Band bottom of a hexagonal array of quantum dots with space group P6/mmm

A particle in the infinite continuum has H = −∇²/(4π²) + V. The cell is spanned by two unit vectors 120° apart and a perpendicular one of length 1.6. With centres in fractional coordinates, V = −4 in a ball of radius 0.29 centred at (0, 0, 0); V = −4 in balls of radius 0.14 centred at (1/3, 2/3, 1/4), (1/3, 2/3, 3/4), (2/3, 1/3, 1/4) and (2/3, 1/3, 3/4); and V = 0 elsewhere. Bound its least energy E₀.

Bounds are rounded outwards (lower ones down, upper ones up), and each term in a sum's upper bound is rounded up. Percentage widths come from the printed numbers.

The balls fill f = (4π/3)×0.29³/(1.6×√3/2) ≈ 0.07373 and 4×(4π/3)×0.14³/(1.6×√3/2) ≈ 0.03318 of the cell. So ⟨V⟩ ≈ −0.4276, its variance is σ² ≈ 1.528, and −4 ≤ E₀ ≤ −0.42. Wave vectors are listed in the reciprocal basis, so exp(2πi G·r) is periodic for integers G = (h, j, l), and |G|² = (4/3)[h² + hj + j² + (75/256)l²]. The ground state is periodic, and every wave but the constant has kinetic energy t = |G|² ≥ 0.390625. Temple's bound fails, since 0.390625 − 4 doesn't exceed ⟨V⟩. Capping all those t at 0.390625 lowers H to 0.390625 + V minus 0.390625 times the projector on the constant. So E is a lower bound if 0.390625 + V − E is positive, with harmonic mean at least 0.390625. At E = −3.66 that mean is 1/(0.07373/0.050625 + 0.03318/0.050625 + 0.89309/4.050625) ≈ 0.429.

The Fourier coefficients are V(G) = Σ V f F S, where F = 3(sin x − x cos x)/x³ at x = 2π|G| × radius, and S is the mean of exp(−2πi G·r) over the centres. Let w sum |V(G)|² over a set of equivalent G, so that by Parseval the w total σ². Off the constant, H ≥ t − 4, so by the Schur complement any E below −3.609375 with Σ w/(t − 4 − E) ≤ ⟨V⟩ − E is a lower bound. Try E = −3.66, with F and w calculated from unrounded values:

G | count | t | x | F | S | w | w/(t − 0.34) ≤
(0, 0, 1) | 2 | 25/64 | 1.14, 0.55 | 0.876, 0.970 | 1, 0 | 0.13353 | 2.638
(1, 0, 0) | 6 | 4/3 | 2.10, 1.02 | 0.622, 0.901 | 1, −0.5 | 0.091703 | 0.093
(0, 0, 2) | 2 | 1.5625 | 2.28, 1.10 | 0.569, 0.884 | 1, −1 | 0.005069 | 0.005
(1, 0, 1) | 12 | 331/192 | 2.39, 1.15 | 0.533, 0.873 | 1, 0 | 0.29649 | 0.215
(1, 0, 2) | 12 | 139/48 | 3.10, 1.50 | 0.316, 0.793 | 1, 0.5 | 0.25505 | 0.100
(0, 0, 3) | 2 | 225/64 | 3.42, 1.65 | 0.227, 0.753 | 1, 0 | 0.008959 | 0.003
(1, 1, 0) | 6 | 4 | 3.64, 1.76 | 0.168, 0.723 | 1, 1 | 0.12703 | 0.035
(1, 1, 1) | 12 | 281/64 | 3.82, 1.84 | 0.127, 0.699 | 1, 0 | 0.01676 | 0.005

The remaining 0.593, or 39% of σ², has t ≥ 931/192 and adds at most 0.132. The total, 3.226, is under ⟨V⟩ − E ≥ 3.232, so E₀ ≥ −3.66, the same as −3.66.

Now keep all waves below t = Λ, and write [g] for a function's matrix in them. Schur's bound subtracts ([V²] − [V]²)/(Λ − 4 − E) from [V]. Capping the kinetic energy at Λ replaces [V] by [1/(Λ + V − E)]⁻¹ − Λ + E, since a positive g is at least [1/g]⁻¹. Either way, E is a lower bound if t plus that matrix has no eigenvalue below E.

waves | Λ | Ritz (upper) | Schur | capped | width/(⟨V⟩ − E₀) | time
1 | 0.391 | −0.42 | −4.04 | −3.66 | 178% | 6 ms
23 | 2.90 | −1.72 | −3.23 | −2.50 | 43% | 9 ms
43 | 4.39 | −2.06 | −2.69 | −2.38 | 18% | 14 ms
135 | 8.85 | −2.222 | −2.317 | −2.295 | 4.0% | 41 ms
391 | 52/3 | −2.240 | −2.269 | −2.266 | 1.4% | 0.3 s
989 | 31.1 | −2.244 | −2.257 | −2.256 | 0.66% | 3.8 s

So −2.256 ≤ E₀ ≤ −2.244. The table's percentages take ⟨V⟩ − E₀ as 1.8164. From 135 waves on, the width falls about as Λ^−1.4. The Ritz state has kinetic energy 1.3, and 87% and 0.035% of its weight in the two sets of balls, which fill 7.4% and 3.3%.

Second-order perturbation theory has Σw/t ≈ 0.3418 + 0.0688 + 0.0032 + 0.1720 + 0.0881 + 0.0025 + 0.0318 + 0.0038, plus at most 0.123. Its energy, in [−1.27, −1.13], is provably too high.

At other strengths:

V scaled by | ⟨V⟩ | capped, one wave | E₀ from 391 waves
−1 | 0.43 | 0.03 | [0.159, 0.165]
0.25 | −0.11 | −0.68 | [−0.187, −0.184]
1 | −0.43 | −3.66 | [−2.266, −2.240]
4 | −1.71 | −15.66 | [−13.80, −13.66]